Positive kernels for the spin-½ chain with Heisenberg couplings 1/r³ and short-range Heisenberg bonds

Each site n ∈ ℤ has a spin Sₙ of length ½ (ħ = 1), and

H = Σₙ Σᵣ J(r) Sₙ·Sₙ₊ᵣ + Σₙ [0.5 Sₙ·Sₙ₊₁],

with J(r) = 1/r³ for every r ≥ 1. Bound the ground-state energy per site, e, with no cut-off on the range.

Bounds are rounded outwards (lower ones down, upper ones up), and each term of a lower bound, such as the self-energy, is rounded down. Gaps and percentages come from the printed numbers.

For a block of ℓ adjacent spins with total spin T, let Q(ℓ) = T² ≥ 0. Summed over positions, it holds each pair at distance r < ℓ with weight 2(ℓ − r), and each Sₙ² with weight ℓ. Since J = 1, 1/8, 1/27, 1/64, 1/125, 1/216, … is convex, the numbers a(ℓ) = [J(ℓ − 1) − 2J(ℓ) + J(ℓ + 1)]/2 are positive: a(4) ≈ 0.00689, a(5) ≈ 0.00213, a(6) ≈ 0.000828, a(7) ≈ 0.000376, …. Per site, the sum of a(ℓ)Q(ℓ) over ℓ ≥ 4 is ½G(0) Sₙ² + Σᵣ G(r) Sₙ·Sₙ₊ᵣ, where G equals J for r ≥ 3 and continues inwards along a straight line, G(2) = 101/1728, G(1) = 23/288 and G(0) = 175/1728. G is called a positive kernel because this operator is nonnegative. Odd blocks have half-integer spin and Q ≥ 3/4, so it is even at least (3/4)[a(5) + a(7) + …] ≥ 0.0020.

Taking that operator out of H leaves J − G = 265/288 at r = 1 and 115/1728 at r = 2, the short-range terms, and the self-energy −(175/3456) Sₙ² = −175/4608. Apart from that constant, this is the sum of the translates of

K = (409/576) (S₁·S₂ + S₂·S₃) + (115/1728) S₁·S₃,

and so at least K's lowest level per site. The sectors of K begin at −4793/6912 ≈ −0.69343 for total spin ½ (2 multiplets) and 2569/6912 ≈ 0.372 for 3/2 (1). So e ≥ −0.6935 − 0.038 + 0.002 = −0.7295.

A matrix-product state of bond dimension 24, with blocks of over 49 spins bounded piecewise by Cauchy–Schwarz, gives e ≤ −0.646. It has ⟨Q(4)⟩ = 0.76, ⟨Q(5)⟩ = 0.89, ⟨Q(6)⟩ = 0.85, ⟨Q(7)⟩ = 0.94 and ⟨Q(12)⟩ = 0.97. Its Σ a(ℓ)[⟨Q(ℓ)⟩ − min Q(ℓ)] over 4 ≤ ℓ ≤ 49 is 0.0067, which is 8% of the gap from −0.646 down to −0.7295.

Using only blocks with ℓ ≥ 6 gives G(0), …, G(4) ≈ 0.0249, 0.0215, 0.0181, 0.0147, 0.01137, so J − G ≈ 0.9785, 0.1069, 0.0223, 0.0043. Sharing each remaining term unevenly among its copies on five spins gives

K = 0.25 S₁·S₂ + 0.48925 S₂·S₃ + 0.48925 S₃·S₄ + 0.25 S₄·S₅ + 0.1069 S₂·S₄ + 0.01115 S₁·S₄ + 0.01115 S₂·S₅ + 0.0043 S₁·S₅.

The sectors of K begin at −0.67322 for total spin ½, −0.391 for 3/2 and 0.403 for 5/2. So e ≥ −0.6733 − 0.0094 (self-energy) + 0.0004 (odd blocks) − 0.0001 (rounding of the couplings) = −0.6824.

Below, couplings that fit in a cluster are bounded by minimizing over density matrices with equal left and right marginals. The longer ones are each set to their least value, −0.75 J(r), or absorbed in a kernel that equals J at those distances. It is the straight line, or an optimized one that may hold any squares of weighted sums of 25 adjacent spins and reweight the odd blocks. A gap is the distance to −0.646 as a fraction of |e| ≈ 0.646.

spins | ΣJ beyond the cluster | bond by bond | gap | straight line | gap | optimized | gap | its time
3 | 0.077 | −0.777 | 20% | −0.7294 | 13% | −0.729 | 13% | 0.09 s
4 | 0.040 | −0.768 | 19% | −0.7294 | 13% | −0.729 | 13% | 0.1 s
5 | 0.024 | −0.699 | 8.2% | −0.682 | 5.6% | −0.682 | 5.6% | 0.1 s
6 | 0.016 | −0.697 | 7.9% | −0.682 | 5.6% | −0.682 | 5.6% | 0.1 s
7 | 0.012 | −0.675 | 4.5% | −0.666 | 3.1% | −0.666 | 3.1% | 0.3 s
8 | 0.0088 | −0.674 | 4.3% | −0.666 | 3.1% | −0.666 | 3.1% | 0.3 s
9 | 0.0069 | −0.664 | 2.8% | −0.659 | 2.0% | −0.659 | 2.0% | 0.7 s
10 | 0.0055 | −0.664 | 2.8% | −0.659 | 2.0% | −0.659 | 2.0% | 6 s

Altogether −0.659 ≤ e ≤ −0.646. The lower bound comes from the table's optimized entry for nine spins, by a separate certificate that is not printed. On ten spins the optimized kernel leaves a gap of 0.013, 1.4 times smaller than the 0.018 from bounding far bonds one by one. The kernels there, and the uncertified means of Sₙ·Sₙ₊ᵣ, are:

r | J | straight-line G | optimized G | mean with the optimized G | in the trial state
0 | – | 0.0035 | 0.0046 | – | –
1 | 1.0 | 0.0032 | 0.0043 | −0.451 | −0.443
2 | 0.13 | 0.0030 | 0.0041 | 0.187 | 0.178
3 | 0.037 | 0.0027 | 0.0038 | −0.167 | −0.144
4 | 0.016 | 0.0025 | 0.0034 | 0.124 | 0.098
5 | 0.0080 | 0.0022 | 0.0030 | −0.135 | −0.087
6 | 0.0046 | 0.0020 | 0.0026 | 0.124 | 0.069
7 | 0.0029 | 0.0017 | 0.0022 | −0.167 | −0.063
8 | 0.0020 | 0.0015 | 0.0018 | 0.187 | 0.053
9 | 0.0014 | 0.0012 | 0.0014 | −0.451 | −0.050